A two-dimensional exciton moving across a magnetic field

An electron and a hole with mass ratio m_h/m_e = 1 have pseudomomentum K = 2 across a field B = 1, which puts their guiding centres K/B = 2 apart. In units with reduced mass and Coulomb coupling 1, their relative motion has H = ½p² + 0.125(x − 2)² + 0.125y² − 1/r. Enclose E, the lowest level with odd parity under y → −y, in the 2D continuum.

Bounds, including intermediate ones, are rounded outwards (lower ones down, upper ones up). Gaps and percentages come from the printed numbers.

Expanded, H = H₀ − 1/r with H₀ = ½p² + 0.125r² − ½x + 0.5. Its normal modes have Ω = 0.5 along x; Ω = 0.5 along y, with one quantum of 0.5 for the odd parity. So its spectrum in the sector starts at E₀ = 1.

Dropping the harmonic terms leaves the Coulomb level n = 3/2, so E ≥ −2/9. Giving 0.27p² to the attraction puts its level n = 3/2 at −(2/9)/0.54. Then H₀ − 0.27p² starts at 1·√0.46 ≥ 0.6782. Together, E ≥ 0.2666. From above, the trial function r e^(−λr) with n, abs(m) = 3/2, 1 has ⟨H⟩ = 0.5λ² − (2/3)λ + 0.5 + 0.625/λ², and λ = 1.3 gives E ≤ 0.8482.

To prove E ≥ ε, show that H − ε has no negative eigenvalue. For a share t of the kinetic energy, write H − ε = [t(p² + λ²)/2 − 1/r] + W. The bracket is diagonal in the Sturmians, which are Coulomb functions with the common exponent λ and ⟨1/r⟩ = 1. Its entries are tλn − 1, with n = radial nodes + |m| + ½, so only the first few are negative. If W ≥ 0, then W ≥ WP(PWP)⁻¹PW for any projector P (Aronszajn), and with P on a few Sturmians that leaves a finite matrix. For one function φ, with w = ⟨s, Wφ⟩ on each Sturmian s, the determinant changes sign, so that one negative eigenvalue is lifted, if ⟨φ, Wφ⟩ + Σw²/(tλn − 1) < 0. Sturmians left out of a table have w = 0.

Take t = 0.33, λ = 1.5 and ε = 0.442. Then H₀ − 0.165p² starts at 1·√0.67 ≥ 0.81853. That is at least ε + tλ²/2 = 0.81325, so W ≥ 0. For the single Sturmian φ with n, abs(m) = 3/2, 1,
  Wφ = [1.5075/r − 1.067 + 0.125r² − ½x]φ.
The table has each operator's element between s and φ at λ = 1. By scaling, w is their sum with the weights −1.067/1.5 ≈ −0.71133, 0.125/1.5³ ≈ 0.037037 and −0.5/1.5² ≈ −0.22222, plus 1.5075 for s = φ.
s (n, abs(m)) | overlap | r² | x | w | tλn − 1 | w²/(tλn − 1)
3/2, 1 | 3/2 | 15/2 | 0 | 0.71828 | −0.2575 | −2.0036
5/2, 1 | −√3/2 | −15√3/2 | 0 | 0.13491 | 0.2375 | 0.076635
5/2, 2 | 0 | 0 | 5√3/4 | −0.48112 | 0.2375 | 0.97464
7/2, 1 | 0 | 15√6/4 | 0 | 0.34021 | 0.7325 | 0.15801
7/2, 2 | 0 | 0 | −√15/4 | 0.21516 | 0.7325 | 0.063200
9/2, 1 | 0 | −3√10/4 | 0 | −0.087841 | 1.2275 | 0.00629
The last column and ⟨φ, Wφ⟩ = 0.71828 add up to −0.0065 < 0. That lifts the bracket's only negative entry, so E ≥ 0.442.

A mixture φ = Σ c·s does better, at t = 0.29, λ = 1.5 and ε = 0.487. Then H₀ − 0.145p² starts at 1·√0.71 ≥ 0.84261. That covers ε + tλ²/2 = 0.81325. With ⟨X⟩ for ⟨s, Xφ⟩ at λ = 1.5,
  w = ⟨s, Wφ⟩ = 1.065·n·c − 1.112⟨1⟩ + 0.125⟨r²⟩ − 0.5⟨x⟩.
s (n, abs(m)) | c | ⟨1⟩ | ⟨r²⟩ | ⟨x⟩ | w | tλn − 1 | w²/(tλn − 1)
3/2, 1 | 20 | 22.309 | 57.119 | 6.7358 | 10.914 | −0.3475 | −342.78
5/2, 1 | −4 | −17.27086 | −107.2823 | −11.66667 | 0.97824 | 0.0875 | 10.937
5/2, 2 | 7 | 11.66667 | 54.44444 | 26.86320 | −0.96188 | 0.0875 | 10.574
7/2, 1 | −1 | 1.43790 | 79.8905 | 8.24958 | 0.53508 | 0.5225 | 0.548
7/2, 2 | 0 | −5.21749 | −73.0449 | −16.7193 | 5.0309 | 0.5225 | 48.440
7/2, 3 | 1 | 2.33333 | 18.6667 | 14.9102 | −3.9889 | 0.5225 | 30.452
9/2, 1 | 0 | 1.2910 | −13.709 | −2.1300 | −2.0842 | 0.9575 | 4.5367
9/2, 2 | 0 | 0 | 42.172 | 1.1368 | 4.7031 | 0.9575 | 23.101
9/2, 3 | 0 | −0.88192 | −21.166 | −5.6355 | 1.1527 | 0.9575 | 1.39
9/2, 4 | 0 | 0 | 0 | 3.7417 | −1.8709 | 0.9575 | 3.6556
11/2, 1 | 0 | 0 | −11.023 | 0 | −1.3779 | 1.3925 | 1.36
11/2, 2 | 0 | 0 | −9.2028 | 1.0344 | −1.6676 | 1.3925 | 2.00
11/2, 3 | 0 | 0 | 10.583 | 0 | 1.3229 | 1.3925 | 1.26
11/2, 4 | 0 | 0 | 0 | −1.2472 | 0.62360 | 1.3925 | 0.279
13/2, 1 | 0 | 0 | 4.1574 | 0 | 0.51968 | 1.8275 | 0.148
13/2, 3 | 0 | 0 | −2.0367 | 0 | −0.25459 | 1.8275 | 0.0355
Here Σ cw = 203.1 and the last column sums to −204.1. Their total is negative, so E ≥ 0.487.

Now P takes all Sturmians with n ≤ N. The upper bound is Rayleigh–Ritz's in the same shells, with its own λ, and both are checked in interval arithmetic.
N | functions | λ | t | lower | upper | gap/binding | seconds, given λ
3/2 | 1 | 1.5 | 0.33 | 0.443 | 0.85 | 0.83 | 0.01
5/2 | 3 | 1.8 | 0.24 | 0.482 | 0.62 | 0.28 | 0.01
7/2 | 6 | 2 | 0.197 | 0.5020 | 0.546 | 0.090 | 0.02
11/2 | 15 | 2 | 0.1937 | 0.51052 | 0.5147 | 0.0086 | 0.02
15/2 | 28 | 2 | 0.1934 | 0.511197 | 0.51152 | 6.6e-4 | 0.03
21/2 | 55 | 2 | 0.1934 | 0.5112652 | 0.5112742 | 1.8e-5 | 0.05
29/2 | 105 | 3 | 0.09749 | 0.51127111 | 0.51127123 | 2.5e-7 | 0.1
The binding energy obeys 0.48872877 ≤ E₀ − E ≤ 0.48872889, and relative gaps use its lower end. The earlier lower bounds fall short of the best upper one by 150% (free atom), 50% (shared kinetic energy), 14% (one-function projection) and 5.0% (mixture).

Keeping only the lowest angular momenta, at N = 21/2 and the same λ, with t searched afresh:
max abs(m) | its weight in ψ at N = 29/2 (uncertified) | lower | upper
1 | 0.6252 | 0.424 | 0.80
2 | 0.2962 | 0.500 | 0.583
3 | 0.0671 | 0.5103 | 0.527
4 | 0.0102 | 0.51116 | 0.5137
5 | 0.0012 | 0.511255 | 0.51155

The best Ritz function's moments (uncertified), with the first trial's in brackets, are ⟨1/r⟩ ≈ 0.582 (0.867), ⟨x²⟩ ≈ 2.73 (0.740), ⟨y²⟩ ≈ 2.42 (2.22) and ⟨x⟩ ≈ 1.31 (0).

Other levels, bounded the same way:
sector | level | lower | upper | level − E ≥ | ≤
even in y | 1 | −1.47264 | −1.47250 | −1.98392 | −1.98377

Varying K/B, which leaves E₀ the same:
K/B | binding at least | at most
0.2 | 0.70221 | 0.70223
1.2 | 0.61717 | 0.61718
2 | 0.48872 | 0.48873
2.6 | 0.39129 | 0.39131